Bounds on the spin states of a dimer of corner-sharing t₂g ions with three electrons

The cluster has six orbitals and three electrons, with model parameters in eV:
- ions A and B: orbitals xz, yz and xy at ε = 0, with xz raised by 0.3; U = 5, J = 0.8
Each atom has Σ εᵢnᵢ + U Σ nᵢ↑nᵢ↓, plus Kanamori's (U − 5J/2)nᵢnⱼ − 2J Sᵢ·Sⱼ + J(c†ᵢ↑c†ᵢ↓cⱼ↓cⱼ↑ + h.c.) for each pair of its orbitals. The hopping −t Σσ (c†ᵢσ cⱼσ + h.c.) has t = 0.7 for A(xz)–B(xz) and A(yz)–B(yz).

E(S) is this finite model's lowest energy with total spin S, measured from 2.6 eV, the rounded minimum without hopping. Which spin is lowest, and how much of the Hilbert space does a proof need?

Bounds are rounded outwards (lower ones down, upper ones up, after a tiny safety margin that can shift even round values). Differences and percentages come from the printed numbers, and those marked ≤ are rounded up.

Write n(s) for an atom with n electrons and spin s. The atomic multiplets used below are
- A and B: 0(0) at 0; 1(1/2) at 0 and 0.3; 2(1) at 2.6 and 2.9; 2(0) at 4.2, 4.5, 4.564 and 6.836; 3(3/2) at 8.1; 3(1/2) at 10.5 and 12.1

Sort the states of spin S into classes by the multiplet on each atom, merging classes that differ by a symmetry of the bond pattern. If a state's parts have lengths xₖ, then ⟨H⟩ ≥ Σ fₖxₖ² − 2Σ τₖₗxₖxₗ, where fₖ is class k's atomic energy and τₖₗ, for l < k, is the norm of the hopping between two classes. So this comparison matrix's lowest eigenvalue bounds E(S) from below. H also conserves the parity of the electron count in each of {A(xz), B(xz)}, {A(yz), B(yz)}, A(xy) and B(xy), so each parity sector can have its own matrix, and E(S) is at least the least of their bounds. Numerically a lowest state lies in (odd, even, even, even) for S = 1/2 and (odd, odd, odd, even) for S = 3/2. There the matrix has seven classes for S = 1/2 and three classes for S = 3/2. Hopping within a class lowers f by the amount shown.

class | A B | f | τ to earlier rows, S = 1/2 | τ to earlier rows, S = 3/2 | x² at the bound, S = 3/2 | true weight
1 | 2(1) 1(1/2) | 2.6 + 0.3 − 2.6 = 0.3 | no such state | – | 0.288 | 0.266
2 | 2(1) 1(1/2) | 2.9 − 2.6 = 0.3 | 0.350 within | 0.700 to 1, 0.700 within | 0.690 | 0.721
3 | 2(0) 1(1/2) | 4.2 + 0.3 − 2.6 = 1.9 | 0.606 to 2 | no such state | – | –
4 | 2(0) 1(1/2) | 4.5 − 2.6 = 1.9 | 0.606 to 2, 0.350 to 3, 0.350 within | no such state | – | –
5 | 2(0) 1(1/2) | 2.264 | 0.409 to 2, 0.236 to 4, 0.381 within | no such state | – | –
6 | 2(0) 1(1/2) | 4.536 | 0.447 to 2, 0.258 to 4, 0.349 to 5, 0.319 within | no such state | – | –
7 | 3(3/2) 0(0) | 5.5 | no such state | 0.700 to 1, 0.700 to 2 | 0.022 | 0.013
8 | 3(1/2) 0(0) | 7.9 | 0.606 to 2, 0.700 to 3, 0.350 to 4 | no such state | – | –
9 | 3(1/2) 0(0) | 9.5 | 0.606 to 2, 0.350 to 4, 0.473 to 5, 0.516 to 6 | no such state | – | –

With their entries unrounded, the matrices' lowest eigenvalues are at least −0.742 and −0.977. Next, keep all states below a cut in f. Alone they give an upper bound. Keeping their coupling to the rest, whose own block is replaced by floors from its comparison matrix, gives a lower bound. For S = 3/2 the cuts keep 18, 18 and 20 of 20 states. The last row is a verified diagonalization, and the others took 0.2 s in all.

method | E(1/2) | E(3/2)
classes by charge alone | ≥ −0.684 | ≥ −0.855
classes by multiplet | ≥ −1.068 | ≥ −0.977
classes by multiplet and parity | ≥ −0.922 | ≥ −0.977
cut at 1 eV | [−0.742, −0.349] | [−0.772, −0.699]
cut at 3 eV | [−0.658, −0.499] | [−0.772, −0.699]
cut at 6 eV | [−0.651, −0.511] | [−0.772, −0.771]
all states | [−0.6504, −0.6503] | [−0.7712, −0.7711]

For S = 3/2 the multiplet bound in the sector shown misses the last row's upper end by 0.2059 eV, or 27% of |E(3/2)|, which measures the gain from hopping. Making the true state's couplings between classes all negative changes nothing, so the slack comes from its parts not attaining the norms and floors. Finer classes needn't help: for S = 1/2 and 3/2, splitting the charge classes by multiplet lowers the bound. The ground state is a quartet, and the doublet is 120.7 to 120.9 meV higher. Given its upper bound, the rows down to classes by charge alone already exclude the other spin shown.

With every hopping scaled, the bound by multiplet and parity and a numerical eigenvector give these brackets.

factor | E(1/2) | E(3/2) | width/|E(3/2)|
0.25 | [−0.1018, −0.1003] | [−0.17501, −0.17499] | ≤0.02%
0.5 | [−0.2305, −0.2210] | [−0.35001, −0.34999] | ≤0.01%
1.5 | [−1.833, −1.407] | [−1.692, −1.354] | 25%
2 | [−2.827, −2.249] | [−2.437, −1.959] | 24%